Certifying the spin gap of the cation of o-benzoquinone in the Pariser–Parr–Pople model

The neutral parent is C₆H₄O₂, with the SMILES O=C1C=CC=CC1=O. Its eight heavy atoms, numbered in that order, have one π orbital each, and the eight bonds are 1–2–…–8 and 2–7. The Hamiltonian is H = −t Σ hᵢⱼ + Σ εᵢnᵢ + U Σ nᵢ↑nᵢ↓ + Σ Vᵢⱼ(nᵢ − 1)(nⱼ − 1), where hᵢⱼ = Σσ (c†ᵢσ cⱼσ + h.c.) hops along a bond. Here t = 2.4 eV and U = 11.26 eV. The site energy εᵢ is −4 eV on oxygens 1 and 8, and 0 elsewhere. The geometry is idealized as flat, with bonds of 1.4 Å, regular rings and radial bonds from the rings. The last sum has each pair of atoms once. At r Å apart, Vᵢⱼ is Ohno's form U/√(1 + (Ur/14.4)²) rounded to 0.01 eV, which at the shortest distances gives 7.59 eV at 1.40 Å, 5.25 eV at 2.425 Å and 4.68 eV at 2.80 Å.

For seven π electrons in this finite lattice model, E(S) is the lowest energy with total spin S. Which spin lies lowest, and by how much?

Bounds are rounded outwards (lower ones down, upper ones up). Gaps and percentages come from the rounded numbers.

The Hückel levels are −6.2188, −4.9625, −3.9083, −2.0644, −1.2405, 2.5676, 2.7816 and 5.0453 eV, so seven free electrons leave an open shell, with one in the orbital at −2.0644 eV. Atom by atom, the frontier orbital is (0.23, −0.18, −0.57, −0.31, 0.31, 0.57, 0.18, −0.23) at −2.0644 eV.

S | multiplets | free electrons | E(S) ≤ (numerical eigenvector)
1/2 | 2,352 | −32.24 | −25.976
3/2 | 1,344 | −29.58 | −23.816
5/2 | 216 | −22.05 | −19.035
7/2 | 8 | −13.05 | −13.045

The trial states suggest Δ = E(3/2) − E(1/2) ≈ 2.160 eV, but a positive lower bound on Δ needs a lower bound on E(3/2) above −25.976 eV. We minimize ⟨H⟩ over moments for which ⟨A†B⟩ is a positive semidefinite matrix, and verify the dual solution in interval arithmetic. The sector enters as ⟨A†Z⟩ = 0 for Z = Σnᵢ − 7 and the total Sᶻ − S and S⁺, which annihilate a multiplet's top state. Moments are averaged over the symmetry (1↔8, 2↔7, 3↔6, 4↔5). Rung 0 draws A and B from 1, cᵢσ, nᵢ, nᵢ↑nᵢ↓, cᵢ↑cᵢ↓ and the spins Sᵢ, and each later rung adds a family, all together with adjoints, spin-rotated images and i ↔ j.

rung | added | moments | seconds | E(1/2) ≥ | E(3/2) ≥ | Δ ≥ | Δ ≤
0 | – | 208 and 208 | 0.2 | −32.121 | −28.884 | −2.908 | 8.305
1 | nᵢ↓cᵢ↑ on the 8 atoms | 296 and 296 | 0.3 | −29.341 | −27.060 | −1.084 | 5.525
2 | c†c and cc on all 28 pairs (the D, Q and G conditions) | 1796 and 1796 | 43 | −26.247 | −23.999 | 1.977 | 2.431
3 | Sᶻᵢcⱼ↑ + S⁻ᵢcⱼ↓ on the 8 bonds | 2000 and 2000 | 48 | −26.246 | −23.999 | 1.977 | 2.430
4 | nᵢcⱼ↑ on the 8 bonds | 2378 and 2378 | 59 | −26.229 | −23.994 | 1.982 | 2.413
5 | c†ⱼ↓cᵢ↑cᵢ↓ on the 8 bonds | 2890 and 2890 | 72 | −26.210 | −23.984 | 1.992 | 2.394
6 | Sᶻᵢcₖ↑ + S⁻ᵢcₖ↓ on the 10 pairs i, k two bonds apart | 3780 and 3780 | 112 | −26.193 | −23.976 | 2.000 | 2.377

Rung 2 is the first to prove Δ > 0, and the last bracket is 17% as wide as the expected gap. For the other spins, rung 0 without the condition on S⁺ gives E(S) ≥ −22.835 eV for all S ≥ 5/2. So the ground state is a doublet, and these bounds put every other spin at least 2.000 eV higher. Here the sectors are small enough for verified Cholesky factorizations of H − E. With the numerical eigenvectors they give −25.9762 ≤ E(1/2) ≤ −25.9761 eV and −23.8165 ≤ E(3/2) ≤ −23.8164 eV, so 2.1596 ≤ Δ ≤ 2.1598 eV. The differences of each rung's two lower bounds, 2.281, 2.248, 2.247, 2.235, 2.226 and 2.217 eV from rung 1 on, are only estimates. At rung 3, a rotation-invariant mixture with only ⟨S²⟩ ≥ 15/4 has 826 moments and gives E(3/2) ≥ −24.466 eV, a loss of 0.467 eV. Keeping Sᶻ = 3/2 but dropping the condition on S⁺ gives −24.004 eV, a loss of 0.005 eV.

Some uncertified moments at rung 6, beside the symmetry-averaged trial states', are:

moment | S = 1/2, optimum | S = 1/2, trial | S = 3/2, optimum | S = 3/2, trial
⟨Sᶻ₁⟩ | 0.137 | 0.130 | 0.401 | 0.409
⟨Sᶻ₂⟩ | −0.034 | −0.035 | 0.064 | 0.064
⟨Sᶻ₃⟩ | 0.132 | 0.139 | 0.205 | 0.227
⟨Sᶻ₄⟩ | 0.015 | 0.016 | 0.079 | 0.050
⟨h₁₂⟩ | 1.428 | 1.470 | 0.759 | 0.742
⟨h₂₃⟩ | 0.889 | 0.872 | 0.886 | 0.832
⟨h₂₇⟩ | 0.640 | 0.616 | 1.123 | 1.220
⟨h₃₄⟩ | 1.222 | 1.244 | 0.976 | 0.981
⟨h₄₅⟩ | 1.150 | 1.167 | 1.300 | 1.423
electrons per orbital at −6.2188 | 1.887 | 1.899 | 1.839 | 1.863
electrons per orbital at −4.9625 | 1.714 | 1.743 | 1.089 | 1.018
electrons per orbital at −3.9083 | 1.807 | 1.817 | 1.729 | 1.822
electrons per orbital at −2.0644 | 1.156 | 1.149 | 1.058 | 1.000
electrons per orbital at −1.2405 | 0.311 | 0.286 | 1.143 | 1.191